Forces and potentials from energy bounds for ¹A′ and ³A′ in BLiH⁷⁺ (isosceles triangle with apex angle 90°, R = 0.8 bohr)

Two electrons move in the continuum around fixed nuclei: Li and H are each a distance R from B, at an angle of 90°, where R = 0.8. In atomic units Ĥ = h₁ + h₂ + 1/r₁₂, with h = −∇²/2 − 3/r_Li − 5/r_B − 1/r_H. Energies omit the nuclear repulsion, 5/0.8 + 15/0.8 + 3/1.1314 ≈ 27.652. The point group is Cs, with Li at (0.54, 0, 0), B at (−0.25, −0.13, 0) and H at (−0.38, 0.66, 0). In each of the sectors ¹A′ (totally symmetric) and ³A′, the levels are E₀ ≤ E₁ ≤ …, with each multiplet counted once. What does an enclosure of E₀ prove about the exact state?

Bounds are rounded outwards (lower ones and ρ down, upper ones up), and the factor 2λ + 2c − s is rounded up. Relative widths come from the printed numbers.

Certified lower bounds on the levels of h include −17.625 (1a′), −10.882 (2a′), −7.749 (3a′) and −6.254 (4a′). Their sums bound the levels of Ĥ, as the repulsion is positive. Bazley's projection, 1/r₁₂ ≥ (Q r₁₂ Q)⁻¹ with Q spanned by the pairs of 23 orbitals, restores part of it:

sector | some low configurations without repulsion | Bazley's E₀ ≥ | Bazley's E₁ ≥
¹A′ | (1a′)² −35.250, 1a′ 2a′ −28.507, 1a′ 3a′ −25.374 | −32.627 | −26.962
³A′ | 1a′ 2a′ −28.507, 1a′ 3a′ −25.374, 1a′ 4a′ −23.879 | −27.267 | −24.140

A normalized ψ of K correlated Gaussians has λ = ⟨Ĥ⟩ and r = (Ĥ − λ)ψ. Even with half its kinetic energy, h is certified to stay above −32. So with T the electrons' kinetic energy and any s > 0, Ĥ + c ≥ (T + s)/2 for c = 64 + s/2. Given ρ ≤ E₁ and μ ≥ ⟨r|(Ĥ + c)⁻¹|r⟩, the weighted Temple inequality bounds λ − E₀ by ε = μ(ρ + c)/(ρ − λ). Where Bazley's bound on E₀ is closer, ε is the distance to that. The part χ of ψ orthogonal to the exact state lies above ρ and has ⟨χ|Ĥ − E₀|χ⟩ ≤ ε, so ‖χ‖² ≤ b = ε/(ρ − λ) and ⟨χ|T|χ⟩ ≤ τ = 2ε + (2λ + 2c − s)b. By hydrogen's inequality ⟨χ|1/r|χ⟩ ≤ ‖χ‖‖∇χ‖, its 1/r₁₂ is at most √(bτ), and its Σ1/r over both electrons twice that. For an operator A ≥ 0, √⟨A⟩ obeys the triangle inequality, so the exact mean lies between the two values (√⟨ψ|A|ψ⟩ ± √⟨χ|A|χ⟩)², once the larger is divided by 1 − b. Each step is rounded outwards, with μ covering the rounding of λ, and each ± has one more unit in its last digit for the rounding of the root before it.

¹A′ has ρ = −26.962, s = 20 and c = 74. Some smaller bases give:

K | λ | μ | ε | b | τ | √(T in ψ) ± √τ | exact T
32 | −32.3625 | 0.00442 | 0.0385 | 0.00713 | 0.529 | 4.618 ± 0.729 | [15, 29]
64 | −32.36419 | 0.000509 | 0.00444 | 0.000822 | 0.0609 | 4.618 ± 0.248 | [19.0, 23.7]
128 | −32.364378 | 4.75×10⁻⁵ | 0.000414 | 7.67×10⁻⁵ | 0.00569 | 4.6182 ± 0.0756 | [20.6, 22.1]

At K = 256 (52 s), λ = −32.3643931 and μ = 6.57×10⁻⁶. Rounding up, ε = 0.0000573, b = 0.0000573/5.4023931 = 1.07×10⁻⁵, τ = 2·0.0000573 + 63.28·1.07×10⁻⁵ = 0.000792 and √(bτ) = 9.21×10⁻⁵.

A | mean in ψ | its root ± √(bound in χ) | exact mean | relative width
T | 21.32740 | 4.6182 ± 0.0283 | [21.06, 21.60] | 2.5%
1/r₁₂ | 2.707304 | 1.64539 ± 0.00961 | [2.675, 2.740] | 2.4%
Σ1/r_Li | 2.82221 | 1.6799 ± 0.0137 | [2.776, 2.869] | 3.3%
Σ1/r_B | 9.08456 | 3.0141 ± 0.0137 | [9.00, 9.17] | 1.9%
Σ1/r_H | 2.50967 | 1.5842 ± 0.0137 | [2.466, 2.554] | 3.5%

³A′ has ρ = −24.14, s = 20 and c = 74. Some smaller bases give:

K | λ | μ | ε | b | τ | √(T in ψ) ± √τ | exact T
32 | −27.233 | 0.00688 | 0.034 | 0.0110 | 0.877 | 4.435 ± 0.938 | [12, 30]
64 | −27.2364 | 0.000894 | 0.0144 | 0.00466 | 0.372 | 4.435 ± 0.611 | [14, 26]
128 | −27.23676 | 0.000114 | 0.00184 | 0.000595 | 0.0475 | 4.435 ± 0.219 | [17.7, 21.7]

At K = 256 (51 s), λ = −27.236808 and μ = 1.90×10⁻⁵. Rounding up, ε = 0.000306, b = 0.000306/3.096808 = 9.89×10⁻⁵, τ = 2·0.000306 + 73.53·9.89×10⁻⁵ = 0.00789 and √(bτ) = 0.000884.

A | mean in ψ | its root ± √(bound in χ) | exact mean | relative width
T | 19.67067 | 4.4352 ± 0.0890 | [18.8, 20.5] | 8.6%
1/r₁₂ | 1.23644 | 1.1120 ± 0.0299 | [1.17, 1.31] | 11%
Σ1/r_Li | 4.57370 | 2.1386 ± 0.0422 | [4.39, 4.76] | 8.1%
Σ1/r_B | 6.44733 | 2.5392 ± 0.0422 | [6.23, 6.67] | 6.8%
Σ1/r_H | 2.18617 | 1.4786 ± 0.0422 | [2.06, 2.32] | 12%

The total energy E is E₀ ∈ [λ − ε, λ] plus the centres' own [27.6516, 27.6517]. The virial theorem gives the force on a uniform stretch, −R dE/dR = E + ⟨T⟩:

state | E | E + ⟨T⟩ | dE/dR | the frame tends to
¹A′ | [−4.7129, −4.7126] | [16.3471, 16.8874] | [−21.11, −20.43] | expand
³A′ | [0.4144, 0.4149] | [19.2144, 20.9149] | [−26.2, −24.0] | expand

The exact means are ordered as follows.
T: ³A′ < ¹A′
1/r₁₂: ³A′ < ¹A′
Σ1/r_Li: ¹A′ < ³A′
Σ1/r_B: ³A′ < ¹A′
Σ1/r_H: ³A′ < ¹A′